The lowest ³S level of Li⁺, with all forces screened at κ = 0.4

Two electrons move in continuous space around a fixed nucleus of charge 3. In atomic units,
H = p₁²/2 + p₂²/2 − 3exp(−0.4r₁)/r₁ − 3exp(−0.4r₂)/r₂ + exp(−0.4r₁₂)/r₁₂.
The ³S sector has L = 0, even parity and antisymmetry in the positions of 1 and 2. Its continuum starts at E∞, the screened 1s energy of Li²⁺. Enclose its lowest level E₁, relative to the binding energy B₁ = E∞ − E₁, taking the bound on E₂ from a homotopy.

Bounds and the final range are rounded outwards (lower ends down, upper ends up). Gaps and shortfalls come from the printed numbers, unless stated otherwise.

The start. Dropping exp(−0.4r₁₂)/r₁₂ leaves H(0), two electrons in −3exp(−0.4r)/r. Counting nodes in interval arithmetic gives −3.4109051747 ≤ E∞ ≤ −3.4109051745. Every other orbital lies above −0.31, and twice that exceeds E∞, so below E∞ one electron stays in 1s. Screening raises a level by between 0 and 1.2:
orbital | Coulomb | screened ≥ | Coulomb + 1.2
2s | −1.1250 | −0.3050 | 0.0750
There is no 3s level below −0.004.
Adding E∞, the lowest ³S levels of H(0) are at least −3.7160 (1s2s) and −3.4150 (all the rest).

The homotopy. H(t) = H(0) + t exp(−0.4r₁₂)/r₁₂ increases with t, so E₂ ≥ −3.415, which is H(0)'s bound, holds at t = 1 too, with no intermediate step.

Temple and Lehmann. Take the bound on E₂ as ρ = −3.415. No level lies between E₁ and ρ, so (H − E₁)(H + 3.415) ≥ 0. Any ψ with ⟨H⟩ < −3.415 and variance σ² then gives E₁ ≥ ⟨H⟩ − σ²/(−3.415 − ⟨H⟩). Temple's bound uses the lowest Rayleigh–Ritz function, and Lehmann's the function that maximizes the right-hand side, among
ψ = P(Ω) exp(−3r₁ − r₂) + P(Ω − 2) exp(−4.5r₁ − 4.5r₂) − (1 ↔ 2),
where each P(n) is any polynomial of degree n in r₁, r₂, r₁₂ (absent for n < 0). The table gives the Ritz upper bound, that function's variance, the two lower bounds, and the gap from Lehmann to Ritz.
Ω | terms | Ritz | σ² | Temple | Lehmann | gap/B₁ | seconds
0 | 1 | −3.24 | 2.47 | – | – | – | 0.03
1 | 4 | −3.515 | 0.00606 | −3.576 | −3.560 | 0.41 | 0.04
2 | 10 | −3.518 | 0.0122 | −3.64 | −3.541 | 0.21 | 0.08
3 | 21 | −3.51980 | 7.28e-4 | −3.5268 | −3.52047 | 0.0061 | 0.2
4 | 38 | −3.51988 | 1.27e-4 | −3.5211 | −3.52007 | 0.0017 | 0.5
6 | 97 | −3.5198916 | 2.10e-6 | −3.519912 | −3.5198953 | 3.4e-5 | 2
8 | 199 | −3.519891756 | 2.71e-8 | −3.51989202 | −3.519891800 | 4.0e-7 | 9
Up to Ω = 0 the Ritz value exceeds −3.415, so no lower bound is given. At Ω = 2, by the unrounded values, Lehmann gives up about 0.0026 in ⟨H⟩ to cut σ² from 0.0122 to 0.00250. Interval arithmetic certifies −3.519891800 ≤ E₁ ≤ −3.519891756, and the upper bound gives the scale B₁ ≈ 0.1090.

A certificate of 8 terms:
ψ = (1 − 2.2r₂ − 0.12r₁ − 0.11r₁₂ + 0.18r₁r₂ − 0.14r₁r₁₂ − 0.0085r₂⁴ − 0.022r₁²r₂²) exp(−3r₁ − r₂) − (1 ↔ 2)
has ⟨H⟩ ≈ −3.5197 and σ² ≈ 0.00107. Subtracting 0.00107/0.1047 gives E₁ ≥ −3.530, which is 0.093 B₁ short of the upper bound. Refitting without each term in turn, with unrounded coefficients, multiplies the shortfall by 16, 67, 1.4, 3.2, 1.8, 1.7, 1.9, 2.5.

What mattered for E₁. With the space at Ω = 6 restricted in one way at a time, the unrounded bounds lie this far from the unrounded Ritz value at Ω = 8, in units of B₁:
restriction | terms | Ritz above | Lehmann below
full space | 97 | 8.2e-7 | 3.2e-5
without exp(−4.5r₁ − 4.5r₂) | 84 | 1.7e-6 | 2.5e-4
no r₁₂ in P | 34 | 0.0061 | 0.40
even powers of r₁₂ in P | 58 | 3.1e-4 | 0.076
P linear in r₁₂ | 59 | 1.1e-4 | 0.016
P quadratic in r₁₂ | 76 | 3.5e-6 | 7.4e-4

What follows. One unit of energy is about 27.211 eV, and the approximate values come from the lower ends. The last 2 columns show how far each lower bound falls short of the best upper one, divided by that level's scale.
k | Bₖ | ≈ Bₖ in eV | H(0) | Lehmann
1 | 0.108986581 to 0.108986626 | 2.97 | 1.8 | 4.0e-7
Any second ³S level is bound by at most 0.0041.